Bosons with attraction between neighbours on the ABAB chain at filling 1

Each site of the infinite ABAB chain (sites of two types alternate) holds any number of bosons, n = b†b. An A site (1/2 of all) has 2 neighbours, and a B site has 2 neighbours.
H = −Σ_⟨ij⟩ K_ij − (3/2) Σ_⟨ij⟩ n_i n_j + Σ u_i, with K_ij = b_i†b_j + h.c. and u = 6n(n − 1), to which B sites add 4n.
Bound e, the lowest energy per site at mean density ⟨n⟩ = 1.

Bounds and percentage ranges are rounded outwards (lower ends down, upper ends up). Gaps and other percentages come from the printed numbers.

Anderson's bound writes H as a sum of overlapping cluster Hamiltonians h, each at least its lowest level. A chemical potential handles the density: replacing u by v = u − n shifts e by −1. Each h conserves N = Σ n, so small N can be diagonalized (levels at or near the minimum are rounded down, to certified floors). For the tail of large N, h is bounded by a sum of one-site floors, since ±K_ij ≤ n_i + n_j, and 2n_i n_j ≤ n_i² + n_j².
A bond, from A to B, has h = −K₁₂ − (3/2)n₁n₂ + ½v₁ + ½v₂. On |0, 2⟩, |1, 1⟩, |2, 0⟩ it is [9, −√2, 0; −√2, −1/2, −√2; 0, −√2, 5]. For N = 0…2 the lowest levels are 0, −0.9142, −1.03101. For whole n the floor is 2.25n² − 4.5n ≥ 3n − 6 on A and 2.25n² − 2.5n ≥ 3n − 3.25 on B, so h ≥ 3N − 9.25, which is at least −0.25 from N = 3 on. So e ≥ 1 − 1.03101 ≥ −0.0311.

For the star of bonds around an A site, let h be 0.78u − 2.92n at the centre, plus the mean of 0.3u + 0.92n − 1.1K − 2.07n n_centre over its 2 neighbours. For N = 0…5 the lowest levels are 0, −3.0666, −3.2696, −3.27228, −2.0809, −0.6219. For whole n the floor is 3.645n² − 8.7n ≥ 1.4n − 6.455 on the centre and 0.3825n² − 0.39n ≥ 1.4n − 2.05 on each of 2 tips, so h ≥ 1.4N − 10.555, which is at least −2.155 from N = 6 on.
For the star of bonds around a B site, let h be 0.7u − 5.01n at the centre, plus the mean of 0.22u − 1.17n − 0.9K − 0.93n n_centre over its 2 neighbours. For N = 0…8 the lowest levels are 0, −2.4296, −3.6374, −4.6485, −4.66162, −4.3777, −3.2913, −1.8278, 0.1908. For whole n the floor is 3.735n² − 7.31n ≥ 1.4n − 4.975 on the centre and 0.4275n² − 1.695n ≥ 1.4n − 5.54 on each of 2 tips, so h ≥ 1.4N − 16.055, which is at least −3.455 from N = 9 on.
The stars add up to H with u replaced by u − 4.09n, so e ≥ 4.09 + 1/2 × (−3.27228) + 1/2 × (−4.66162) ≥ 0.1230.

Trial states bound e from above. The best Gutzwiller product of one-site states that was found has probabilities P(0), P(1), … ≈ 0.008, 0.959, 0.033, <0.001, … with |⟨b⟩| = 0.34 on A, and 0.037, 0.952, 0.011, <0.001, … with |⟨b⟩| = 0.33 on B. From its unrounded amplitudes, on-site energy 2.21612, neighbours' interaction −1.49904 and hopping −0.22726 give e ≤ 0.4899. Products of clusters of 2 sites, holding 1/2 of the bonds, give 0.3422. Matrix-product states of bond dimension 2, 4, 8 and 12 give 0.2956, 0.1786, 0.1785 and 0.1785.

In the table, a cluster's bonds first have equal weights within a class, each with its share of its ends. Then each u, n, K_ij and n_i n_j gets its own weight. The chemical potential is optimized for every entry. Sectors up to the listed N are certified one by one, on symmetric states, which hold the lowest level by Perron–Frobenius. An asterisk means that the tail's floor is reached, so a higher N could do better. Reweighting the 8 consecutive sites stalled, so that entry repeats the equal weights' bound. Gaps from the reweighted bounds to 0.1785 are relative to T = 0.637, the size of the hopping energy in the matrix-product state.
clusters | sites | N ≤ | states in the largest sector | e ≥ (equal) | e ≥ (reweighted) | gap | seconds
bonds | 2 | 24 | 25 | −0.0311 | −0.0311 | 33% | 0.09
stars | 3, 3 | 7 | 20 | 0.0898 | 0.1295* | 7.7% | 0.3
4 consecutive sites | 4 | 12 | 455 | 0.1211 | 0.1582 | 3.2% | 1
5 consecutive sites | 5, 5 | 14 | 1548 | 0.1357 | 0.1717* | 1.1% | 3
6 consecutive sites | 6 | 23 | 98280 | 0.1442 | 0.1748 | 0.58% | 270
7 consecutive sites | 7, 7 | 19 | 88660 | 0.1499 | 0.1763* | 0.35% | 150
8 consecutive sites | 8 | 14 | 116280 | 0.1540 | 0.1540 | 3.8% | 190

For the 7 consecutive sites, leaving the weights of n, of u or of the bonds unoptimized gives 0.1687, 0.1624 or 0.1646. With all weights free, also making equivalent sites agree on every P(n) up to n = 4 gives 0.1771. Thus 0.1771 ≤ e ≤ 0.1785, and the Gutzwiller bound is too high by 48% to 50% of T.

With the hopping scaled by s, using reweighted 5 consecutive sites:
s | e ≥ | Gutzwiller e ≤ | its largest |⟨b⟩|
1/4 | 0.4796 | 0.5000 | 0
1/2 | 0.4186 | 0.5000 | 0
3/4 | 0.3164 | 0.5000 | 0
5/4 | −0.0164 | 0.3705 | 0.60
3/2 | −0.2480 (limited by the tail) | 0.1603 | 0.71
2 | −0.8290 (limited by the tail) | −0.4169 | 0.83
As e is concave in s, the true hopping energy at s = 1 is at least (−0.0164 − 0.1785)/0.25 = −0.7796 and at most (0.1785 − 0.3164)/0.25 = −0.5516.